The best order of 4 unequal ions in a linear harmonic trap

4 classical particles move on the x axis: 2 of kind A (charge q = 2, trap energy x²), 1 of kind B (charge q = 3, trap energy 1.5x²) and 1 of kind C (charge q = 6, trap energy 3x²). A pair at distance r adds qq′/r. Find the order in the ground state, and enclose its energy E₀.

Bounds, including the cost of other orders, are rounded outwards (lower ones down, upper ones up), and the closest rival's energy down and its slack up. Percentages come from the printed bounds.

Clusters first. Write each trap energy as kx²/2. The k total 13, so Lagrange's identity bounds the trap energy below by Σ_pairs kk′r²/26, and each pair can be minimized alone.
pair | number | energy | best r | minimum
AA | 1 | (2/13)r² + 4/r | 2.351 | 2.5517
AB | 2 | (3/13)r² + 6/r | 2.351 | 3.8276
AC | 2 | (6/13)r² + 12/r | 2.351 | 7.6552
BC | 1 | (9/13)r² + 18/r | 2.351 | 11.4828
So E₀ ≥ 37.00. The sum of a triple's three such pair energies has the minimum (certified as below) ABA 11.2525 (×1), ACA 19.1475 (×1), ACB 24.7897 (×2). Each pair lies in 2 triples, and dividing the total by 2 gives E₀ ≥ 39.98.

In a fixed order each pair energy is convex in x′ − x, so it lies above its tangent at trial positions, a constant force qq′/r². The particles then decouple. With G the net force on one from the others, minimizing kx²/2 − Gx gives E ≥ E_trial − Σ (kx − G)²/(2k) for that whole order. Take ABCA at −2.4, −1.1, 0.6, 2.3. For each later particle, a row gives the distance, the pair energy and the force on that particle.
A₁ | 1.3, 4.615, 3.55 | 3, 4, 1.333 | 4.7, 0.851, 0.181
B₂ | 1.7, 10.588, 6.228 | 3.4, 1.765, 0.519
C₃ | 1.7, 7.059, 4.152
particle | G | kx | slack
A₁ | −5.064 | −4.8 | 0.0174
B₂ | −3.197 | −3.3 | 0.00177
C₃ | 3.409 | 3.6 | 0.00304
A₄ | 4.852 | 4.6 | 0.0159
The rows' pair energies sum to 9.466 + 12.353 + 7.059, and the trap adds 13.945. The minimum for ABCA is therefore in [42.784, 42.824].

trial for ABCA | lower | upper | gap/E₀
equal spacing 1.6 from −2.6, matched to the equilibrium | 41.4 | 43.2 | 4.2%
equilibrium rounded to 0.1 | 42.784 | 42.824 | 0.093%
equilibrium rounded to 0.01 | 42.81400 | 42.81418 | 0.00042%
equilibrium rounded to 0.001 | 42.814126 | 42.814142 | 3.7×10⁻⁵%
Measured from the final upper bound, the cluster bounds leave 14% and 6.6%.

The closest rival, AACB, taken at −2.47, −1.31, 0.23, 2.06, has the unbalanced forces 0.029, 0.004, −0.049, 0.016, so it can't go below its energy less its slack, 42.967 − 0.001 = 42.966. Certifying all 6 orders (up to reflection) at their equilibria, in interval arithmetic, took under 0.01 s.
rank | order | spacings | E, at least
1 | ABCA | 1.33, 1.70, 1.74 | 42.814138
2 | AACB | 1.16, 1.54, 1.83 | 42.966
3 | ACAB | 1.73, 1.51, 1.25 | 43.111
4 | AABC | 1.13, 1.16, 1.68 | 43.96
5 | ABAC | 1.30, 1.15, 1.50 | 44.01
6 | BAAC | 1.21, 0.98, 1.48 | 44.39
The first equilibrium's energy is at most 42.814139. So 42.814138 ≤ E₀ ≤ 42.814139, and the ground state is ABCA. Any inequivalent order costs at least 0.15 more, about 0.35% of E₀.